Certifying the spin gap of a C₁₂H₁₂ non-Kekulé diradical with one pentagon in the Hubbard model

The molecule is C₁₂H₁₂, with the SMILES [CH2]C=CC(C([CH2])=C)=C1C=CC=C1. Its 12 carbons, numbered in that order, have one π orbital each, and the 12 bonds are 1–2–3–4–5–6, 8–9–10–11–12, 4–8, 5–7 and 8–12. The Hamiltonian is H = −t Σ hᵢⱼ + U Σ nᵢ↑nᵢ↓, where hᵢⱼ = Σσ (c†ᵢσ cⱼσ + h.c.) hops along a bond. Here t = 1 and U = 2, so energies are in units of t.

For 12 π electrons in this finite lattice model, E(S) is the lowest energy with total spin S. Which spin lies lowest, and by how much?

Bounds are rounded outwards (lower ones down, upper ones up). Gaps and ratios come from the rounded numbers.

The Hückel levels are −2.294, −1.809, −1.414, −0.892, −0.618, −0.297, 0, 0.532, 1.414, 1.541, 1.618 and 2.219, so 12 free electrons close a shell below a gap of 0.297. Atom by atom, the frontier orbitals are (0.52, 0.15, −0.47, −0.29, 0.05, 0.15, 0.15, 0.34, 0.20, −0.28, −0.28, 0.20) at −0.297 and (0, 0, 0, 0, 0, 0.71, −0.71, 0, 0, 0, 0, 0) at 0. The odd ring on atoms 8, 9, 10, 11 and 12 puts the graph outside Lieb's theorem. The table has the first four of the seven possible spins.

S | multiplets | free electrons | E(S) ≤ (Lanczos vector)
0 | 226,512 | −14.65 | −9.5202
1 | 382,239 | −14.35 | −9.5059
2 | 196,625 | −13.20 | −8.8170
3 | 44,044 | −10.90 | −7.0927

The trial states suggest Δ = E(1) − E(0) ≈ 0.0143, but a positive lower bound on Δ needs a lower bound on E(1) above −9.5202. We minimize ⟨H⟩ over moments for which ⟨A†B⟩ is a positive semidefinite matrix, and verify the dual solution in interval arithmetic. The sector enters as ⟨A†Z⟩ = 0 for Z = Σnᵢ − 12 and the total Sᶻ − S and S⁺, which annihilate a multiplet's top state. Moments are averaged over the four permutations of the atoms that preserve H. Rung 0 draws A and B from 1, cᵢσ, nᵢ, nᵢ↑nᵢ↓, cᵢ↑cᵢ↓ and the spins Sᵢ, and each later rung adds a family, all together with adjoints, spin-rotated images and i ↔ j.

rung | added | moments | seconds | E(0) ≥ | E(1) ≥ | Δ ≥ | Δ ≤
0 | – | 295 and 538 | 0.6 | −14.1753 | −14.1753 | −4.6551 | 4.6694
1 | nᵢ↓cᵢ↑ on the 12 atoms | 412 and 772 | 0.9 | −10.3733 | −10.1230 | −0.6028 | 0.8674
2 | Sᶻᵢcⱼ↑ + S⁻ᵢcⱼ↓ on the 12 bonds | 810 and 1597 | 4.0 | −9.8875 | −9.7751 | −0.2549 | 0.3816
3 | Sᶻᵢcₖ↑ + S⁻ᵢcₖ↓ on the 15 pairs i, k two bonds apart | 1575 and 3298 | 24 | −9.6953 | −9.6481 | −0.1279 | 0.1894
4 | c†ᵢσ cⱼσ′ and cᵢσ cⱼσ′ on the 12 bonds | 1967 and 4323 | 44 | −9.6925 | −9.6435 | −0.1233 | 0.1866

No rung proves Δ > 0: the last leaves 0.1376 between the bounds on E(1), which is 9.6 times the expected gap. The differences of each rung's two lower bounds, 0.2503, 0.1124, 0.0472 and 0.0490 from rung 1 on, are only estimates. At rung 2, a rotation-invariant mixture with only ⟨S²⟩ ≥ 2 has 810 moments and gives E(1) ≥ −9.8888, a loss of 0.1137. Keeping Sᶻ = 1 but dropping the condition on S⁺ gives −9.7772, a loss of 0.0021.

Some uncertified moments at rung 4, beside the symmetry-averaged trial states', are:

moment | S = 0, optimum | S = 0, trial | S = 1, optimum | S = 1, trial
⟨Sᶻ₁⟩ | 0.000 | 0.000 | 0.152 | 0.182
⟨Sᶻ₂⟩ | 0.000 | 0.000 | −0.028 | −0.050
⟨Sᶻ₃⟩ | 0.000 | 0.000 | 0.117 | 0.162
⟨Sᶻ₄⟩ | 0.000 | 0.000 | 0.007 | −0.016
⟨Sᶻ₅⟩ | 0.000 | 0.000 | −0.058 | −0.059
⟨Sᶻ₆⟩ | 0.000 | 0.000 | 0.287 | 0.286
⟨Sᶻ₈⟩ | 0.000 | 0.000 | 0.068 | 0.107
⟨Sᶻ₉⟩ | 0.000 | 0.000 | 0.032 | −0.007
⟨h₁₂⟩ | 1.451 | 1.460 | 1.427 | 1.456
⟨h₂₃⟩ | 1.068 | 1.063 | 1.084 | 1.070
⟨h₃₄⟩ | 1.163 | 1.111 | 1.134 | 1.113
⟨h₄₅⟩ | 0.762 | 0.738 | 0.755 | 0.718
⟨h₄₈⟩ | 1.056 | 1.110 | 1.067 | 1.119
⟨h₅₆⟩ | 1.192 | 1.202 | 1.190 | 1.206
⟨h₈₉⟩ | 0.920 | 0.853 | 0.918 | 0.872
⟨h₉,₁₀⟩ | 1.361 | 1.484 | 1.353 | 1.472
electrons per orbital at −0.618 | 1.781 | 1.906 | 1.766 | 1.910
electrons per orbital at −0.297 | 1.152 | 1.009 | 1.103 | 0.997
electrons per orbital at 0.000 | 0.973 | 1.000 | 0.999 | 1.000
electrons per orbital at 0.532 | 0.151 | 0.174 | 0.180 | 0.146

For other values of U the first rungs give these lower bounds on Δ.

U | E(0) ≤ | E(1) ≤ | difference | rung 1 | rung 2
1 | −11.697 | −11.706 | −0.009 | −0.211 | −0.099
4 | −6.513 | −6.465 | 0.048 | −1.091 | −0.464
8 | −3.725 | −3.686 | 0.039 | −1.089 | −0.436
16 | −1.940 | −1.919 | 0.021 | −0.707 | −0.254